Solvable potentials from below for a cosh-type well on the line

(a) A particle on the line has H = −d²/dx² + V with V = (1/4) cosh²x − 8 sech²x (ħ²/2m = 1). E₀ < E₁ < … are its levels among even states. Bound the first levels from below, each by its own solvable potential, and enclose the spacing E₁ − E₀.
(b) As in (a), with V = 4 cosh²x − 8 sech²x.
(c) As in (a), with V = 9 cosh²x − 8 sech²x.

Bounds are rounded outwards (lower ones down, upper ones up). Percentages and bounds on E₁ − E₀ come from the rounded numbers as printed.

(a) Put y = sech²x ∈ (0, 1], so that y′ = −2y tanh x, tanh²x = 1 − y and V = 1/(4y) − 8y.

By the min–max principle, V ≥ V₀ + C everywhere puts each level at least C above the matching level of V₀. The best V₀ can differ for each n.

Level n = 0. The Pöschl–Teller potential V₀ = −3381y/400 has levels eₙ = −(49/20 − 2n)² for n < 49/40, and a continuum from 0. Since
  y(V − V₀ − 67/100) = 1/4 − 67y/100 + 181y²/400 = (181/400)(y − 134/181)² + 9/4525 ≥ 0
min–max gives E₀ ≥ −2401/400 + 67/100 = −2133/400.

Level n = 1. The Pöschl–Teller potential V₀ = −12y has levels eₙ = −(3 − 2n)² for n < 3/2, and a continuum from 0. Since
  y(V − V₀ − 2) = 1/4 − 2y + 4y² = 4(y − 1/4)² ≥ 0
min–max gives E₁ ≥ −1 + 2 = 1.

Level n = 2. The Pöschl–Teller potential V₀ = −30y has levels eₙ = −(5 − 2n)² for n < 5/2, and a continuum from 0. Since
  y(V − V₀ − 14/3) = 1/4 − 14y/3 + 22y² = 22(y − 7/66)² + 1/396 ≥ 0
min–max gives E₂ ≥ −1 + 14/3 = 11/3.

Upper bounds. The eigenvalues of H on any two-dimensional subspace, its Ritz values, lie above E₀ and E₁ in turn. Take φ = (sech x)^(3/2) and the orthogonal χ = (y − 3/4)φ. Matrix elements are taken as (g, Hh) = ∫(g′h′ + Vgh). Averaging over the normalized φ², ⟨yⁿ⁺¹⟩/⟨yⁿ⟩ = (2n + 3)/(2(n + 2)), so ⟨1/y⟩ = 2, ⟨y⟩ = 3/4, ⟨y²⟩ = 5/8 and ⟨y³⟩ = 35/64. Then
  (φ, Hφ) = ⟨1/(4y) + 9/4 − 41y/4⟩ = 1/2 + 9/4 − 123/16 = −79/16
  (φ, Hχ) = ⟨−3/(16y) − 23/16 + 207y/16 − 53y²/4⟩ = −3/8 − 23/16 + 621/64 − 265/32 = −25/64
  (χ, Hχ) = ⟨9/(64y) + 57/64 − 857y/64 + 257y²/8 − 81y³/4⟩ = 9/32 + 57/64 − 2571/256 + 1285/64 − 2835/256 = 17/128
  ‖χ‖² = ⟨9/16 − 3y/2 + y²⟩ = 9/16 − 9/8 + 5/8 = 1/16
The Ritz values solve (E + 79/16)(E − 17/8) = 625/256, so E₀ ≤ −45/32 − √((113/32)² + 625/256) < −5.267 and E₁ ≤ −45/32 + √((113/32)² + 625/256) < 2.456.

So −5.333 ≤ E₀ ≤ −5.267 and 1.000 ≤ E₁ ≤ 2.456, which gives 6.267 ≤ E₁ − E₀ ≤ 7.789. Numerically (not certified) the levels are −5.2936, 1.9089 and 7.7759, so the lower bounds −5.333, 1.000 and 3.666 miss by 0.55%, 13% and 57% of the first spacing.

(b) Put y = sech²x ∈ (0, 1], so that y′ = −2y tanh x, tanh²x = 1 − y and V = 4/y − 8y.

Level n = 0. The Pöschl–Teller potential V₀ = −221y/16 has levels eₙ = −(13/4 − 2n)² for n < 13/8, and a continuum from 0. Since
  y(V − V₀ − 77/8) = 4 − 77y/8 + 93y²/16 = (93/16)(y − 77/93)² + 23/1488 ≥ 0
min–max gives E₀ ≥ −169/16 + 77/8 = −15/16.

Level n = 1. The Pöschl–Teller potential V₀ = −20y has levels eₙ = −(4 − 2n)² for n < 2, and a continuum from 0. Since
  y(V − V₀ − 69/5) = 4 − 69y/5 + 12y² = 12(y − 23/40)² + 13/400 ≥ 0
min–max gives E₁ ≥ −4 + 69/5 = 49/5.

Level n = 2. The Pöschl–Teller potential V₀ = −42y has levels eₙ = −(6 − 2n)² for n < 3, and a continuum from 0. Since
  y(V − V₀ − 116/5) = 4 − 116y/5 + 34y² = 34(y − 29/85)² + 18/425 ≥ 0
min–max gives E₂ ≥ −4 + 116/5 = 96/5.

Upper bounds. Take φ = sech³x and the orthogonal χ = (y − 6/7)φ. Averaging over the normalized φ², ⟨yⁿ⁺¹⟩/⟨yⁿ⟩ = 2(n + 3)/(2n + 7), so ⟨1/y⟩ = 5/4, ⟨y⟩ = 6/7, ⟨y²⟩ = 16/21 and ⟨y³⟩ = 160/231. Then
  (φ, Hφ) = ⟨4/y + 9 − 17y⟩ = 5 + 9 − 102/7 = −4/7
  (φ, Hχ) = ⟨−24/(7y) − 26/7 + 207y/7 − 23y²⟩ = −30/7 − 26/7 + 1242/49 − 368/21 = −26/147
  (χ, Hχ) = ⟨144/(49y) − 12/49 − 1676y/49 + 451y²/7 − 33y³⟩ = 180/49 − 12/49 − 10056/343 + 7216/147 − 160/7 = 352/1029
  ‖χ‖² = ⟨36/49 − 12y/7 + y²⟩ = 36/49 − 72/49 + 16/21 = 4/147
The Ritz values solve (E + 4/7)(E − 88/7) = 169/147, so E₀ ≤ 6 − √((46/7)² + 169/147) = 6 − √399/3 < −0.65 and E₁ ≤ 6 + √((46/7)² + 169/147) = 6 + √399/3 < 12.66.

So −0.94 ≤ E₀ ≤ −0.65 and 9.80 ≤ E₁ ≤ 12.66, which gives 10.45 ≤ E₁ − E₀ ≤ 13.60. Numerically (not certified) the levels are −0.694, 12.128 and 25.816, so the lower bounds −0.94, 9.80 and 19.20 miss by 1.9%, 18% and 52% of the first spacing.

(c) Put y = sech²x ∈ (0, 1], so that y′ = −2y tanh x, tanh²x = 1 − y and V = 9/y − 8y.

Level n = 0. The Pöschl–Teller potential V₀ = −20y has levels eₙ = −(4 − 2n)² for n < 2, and a continuum from 0. Since
  y(V − V₀ − 83/4) = 9 − 83y/4 + 12y² = 12(y − 83/96)² + 23/768 ≥ 0
min–max gives E₀ ≥ −16 + 83/4 = 19/4.

Level n = 1. The Pöschl–Teller potential V₀ = −30y has levels eₙ = −(5 − 2n)² for n < 5/2, and a continuum from 0. Since
  y(V − V₀ − 28) = 9 − 28y + 22y² = 22(y − 7/11)² + 1/11 ≥ 0
min–max gives E₁ ≥ −9 + 28 = 19.

Level n = 2. The Pöschl–Teller potential V₀ = −56y has levels eₙ = −(7 − 2n)² for n < 7/2, and a continuum from 0. Since
  y(V − V₀ − 83/2) = 9 − 83y/2 + 48y² = 48(y − 83/192)² + 23/768 ≥ 0
min–max gives E₂ ≥ −9 + 83/2 = 65/2.

Upper bounds. Take φ = sech⁴x and the orthogonal χ = (y − 8/9)φ. Averaging over the normalized φ², ⟨yⁿ⁺¹⟩/⟨yⁿ⟩ = 2(n + 4)/(2n + 9), so ⟨1/y⟩ = 7/6, ⟨y⟩ = 8/9, ⟨y²⟩ = 80/99 and ⟨y³⟩ = 320/429. Then
  (φ, Hφ) = ⟨9/y + 16 − 24y⟩ = 21/2 + 16 − 64/3 = 31/6
  (φ, Hχ) = ⟨−8/y − 47/9 + 136y/3 − 32y²⟩ = −28/3 − 47/9 + 1088/27 − 2560/99 = −35/297
  (χ, Hχ) = ⟨64/(9y) − 272/81 − 1421y/27 + 836y²/9 − 44y³⟩ = 224/27 − 272/81 − 11368/243 + 6080/81 − 1280/39 = 1256/3159
  ‖χ‖² = ⟨64/81 − 16y/9 + y²⟩ = 64/81 − 128/81 + 80/99 = 16/891
The Ritz values solve (E − 31/6)(E − 1727/78) = 1225/1584, so E₀ ≤ 355/26 − √((331/39)² + 1225/1584) < 5.13 and E₁ ≤ 355/26 + √((331/39)² + 1225/1584) < 22.19.

So 4.75 ≤ E₀ ≤ 5.13 and 19.00 ≤ E₁ ≤ 22.19, which gives 13.87 ≤ E₁ − E₀ ≤ 17.44. Numerically (not certified) the levels are 5.088, 21.721 and 39.870, so the lower bounds 4.75, 19.00 and 32.50 miss by 2.0%, 16% and 44% of the first spacing.